The spectral gap from a supersymmetric partner

(a) On the line let W = −(1/4)e^(−2x) + (3/2)e^x and H₋ = −d²/dx² + W² − W′. Bound the gap Δ above its ground state.
(b) As in (a), with W = −e^(−2x) + (3/2)e^x.

Bounds are rounded outwards (lower ones down, upper ones up). Percentages come from the rounded numbers as printed.

(a) With Q = d/dx + W, H₋ = Q†Q annihilates the normalizable exp(−∫W). QQ† has the same spectrum without that zero, so Δ is the lowest level of H = QQ† = −d²/dx² + V, with V = W² + W′. Put y = e^(−x) > 0, so that y′ = −y and V = y⁴/16 + y²/2 − 3y/4 + 3/(2y) + 9/(4y²).

As H = H₋ + 2W′ and
  y(2W′ − 31/8) = y³ − 31y/8 + 3 = y(y − 1)² + 2(y − 39/32)² + 15/512 ≥ 0
the Bakry–Émery bound is Δ ≥ 31/8 = 3.875.

For real w(x), integrating ‖ψ′ + wψ‖² by parts gives H = A†A + U, with A = d/dx + w and U = V + w′ − w². As A†A ≥ 0, Δ ≥ inf U, and a number lies under U if the difference can be written with no negative term.

With w = by + a, U = y⁴/16 + (1/2 − b²)y² − (2ab + b + 3/4)y − a² + 3/(2y) + 9/(4y²), and inf U is largest near a = 2.49 and b = −1.81. For w = 12/5 − 7y/4,
  w′ = 7y/4 and w² = 49y²/16 − 42y/5 + 144/25
  U = y⁴/16 − 41y²/16 + 47y/5 − 144/25 + 3/(2y) + 9/(4y²)
  y²(U − 19/4) = y⁶/16 − 41y⁴/16 + 47y³/5 − 1051y²/100 + 3y/2 + 9/4 = (y − 6/5)²[(y − 3)²(y²/16 + 25y/48 + 25/144) + y³/240 + 47y²/576] + 71y⁴/4800 + y³/1500 ≥ 0
so Δ ≥ 19/4 = 4.75.

With w = ky + b + a/y, U = y⁴/16 + (1/2 − k²)y² − (2bk + k + 3/4)y − 2ak − b² + (−2ab + a + 3/2)/y + (9/4 − a²)/y², and inf U is largest near a = 1.33, b = 1.08 and k = −1.37. For w = −4y/3 + 1 + 41/(30y),
  w′ = 4y/3 + 41/(30y) and w² = 16y²/9 − 8y/3 − 119/45 + 41/(15y) + 1681/(900y²)
  U = y⁴/16 − 23y²/18 + 13y/4 + 119/45 + 2/(15y) + 86/(225y²)
  y²(U − 259/50) = y⁶/16 − 23y⁴/18 + 13y³/4 − 1141y²/450 + 2y/15 + 86/225 = (y − 2)²[(y − 1)²(y²/16 + 3y/8 + 7/4176) + (1024/6525)(y − 99/128)²] + y⁴/900 + y³/180 ≥ 0
so Δ ≥ 259/50 = 5.18.

No orthogonality is needed for an upper bound on the partner. Take ψ = φ = y^(7/2) e^(−7y/3), so that ψ′/φ = 7y/3 − 7/2. Averaging over the normalized φ², ⟨yⁿ⁺¹⟩/⟨yⁿ⟩ = 3(n + 7)/14, so ⟨1/y²⟩ = 98/135, ⟨1/y⟩ = 7/9, ⟨y⟩ = 3/2, ⟨y²⟩ = 18/7 and ⟨y⁴⟩ = 3645/343. Then
  kinetic = ⟨49y²/9 − 49y/3 + 49/4⟩ = 14 − 49/2 + 49/4 = 7/4
  potential = ⟨y⁴/16 + y²/2 − 3y/4 + 3/(2y) + 9/(4y²)⟩ = 3645/5488 + 9/7 − 9/8 + 7/6 + 49/30 = 99467/27440
and Δ ≤ 7/4 + 99467/27440 < 5.375.

So 5.180 ≤ Δ ≤ 5.375, a gap of 3.7% of Δ itself. Numerically (uncertified) Δ ≈ 5.3067. On the same scale the lower bounds 3.875, 4.750 and 5.180 miss it by 27%, 10% and 2.4%, and the upper by 1.3%.

(b) Put y = e^(−x) > 0, so that y′ = −y and V = y⁴ + 2y² − 3y + 3/(2y) + 9/(4y²).

As H = H₋ + 2W′ and
  y(2W′ − 31/5) = 4y³ − 31y/5 + 3 = 4y(y − 2/3)² + (16/3)(y − 3/4)² + y/45 ≥ 0
the Bakry–Émery bound is Δ ≥ 31/5 = 6.2.

With w = by + a, U = y⁴ + (2 − b²)y² − (2ab + b + 3)y − a² + 3/(2y) + 9/(4y²), and inf U is largest near a = 3.90 and b = −4.16. For w = 4 − 21y/5,
  w′ = 21y/5 and w² = 441y²/25 − 168y/5 + 16
  U = y⁴ − 391y²/25 + 174y/5 − 16 + 3/(2y) + 9/(4y²)
  y²(U − 38/5) = y⁶ − 391y⁴/25 + 174y³/5 − 118y²/5 + 3y/2 + 9/4 = (y − 3/4)²[(y − 7/4)²(y² + 5y + 9/25) + (1/8)(y − 41/10)² + 3893/38720] + (375769/774400)(y − 1101/1226)² ≥ 0
so Δ ≥ 38/5 = 7.6.

With w = ky + b + a/y, U = y⁴ + (2 − k²)y² − (2bk + k + 3)y − 2ak − b² + (−2ab + a + 3/2)/y + (9/4 − a²)/y², and inf U is largest near a = 1.07, b = 2.05 and k = −3.28. For w = −13y/4 + 2 + 11/(10y),
  w′ = 13y/4 + 11/(10y) and w² = 169y²/16 − 13y − 63/20 + 22/(5y) + 121/(100y²)
  U = y⁴ − 137y²/16 + 53y/4 + 63/20 − 9/(5y) + 26/(25y²)
  y²(U − 319/40) = y⁶ − 137y⁴/16 + 53y³/4 − 193y²/40 − 9y/5 + 26/25 = (y − 4/3)²[(y − 2/3)²(y² + 4y + 95/144) + (y − 1/2)² + 1189/130680] + (100/1089)(y − 179/225)² ≥ 0
so Δ ≥ 319/40 = 7.975.

Take ψ = φ = y⁵ e^(−5y), so that ψ′/φ = 5y − 5. Averaging over the normalized φ², ⟨yⁿ⁺¹⟩/⟨yⁿ⟩ = (n + 10)/10, so ⟨1/y²⟩ = 25/18, ⟨1/y⟩ = 10/9, ⟨y⟩ = 1, ⟨y²⟩ = 11/10 and ⟨y⁴⟩ = 429/250. Then
  kinetic = ⟨25y² − 50y + 25⟩ = 55/2 − 50 + 25 = 5/2
  potential = ⟨y⁴ + 2y² − 3y + 3/(2y) + 9/(4y²)⟩ = 429/250 + 11/5 − 3 + 5/3 + 25/8 = 17123/3000
and Δ ≤ 5/2 + 17123/3000 = 24623/3000 < 8.208.

So 7.975 ≤ Δ ≤ 8.208, a gap of 2.9% of Δ itself. Numerically (uncertified) Δ ≈ 8.1582. On the same scale the lower bounds 6.200, 7.600 and 7.975 miss it by 24%, 6.8% and 2.2%, and the upper by 0.61%.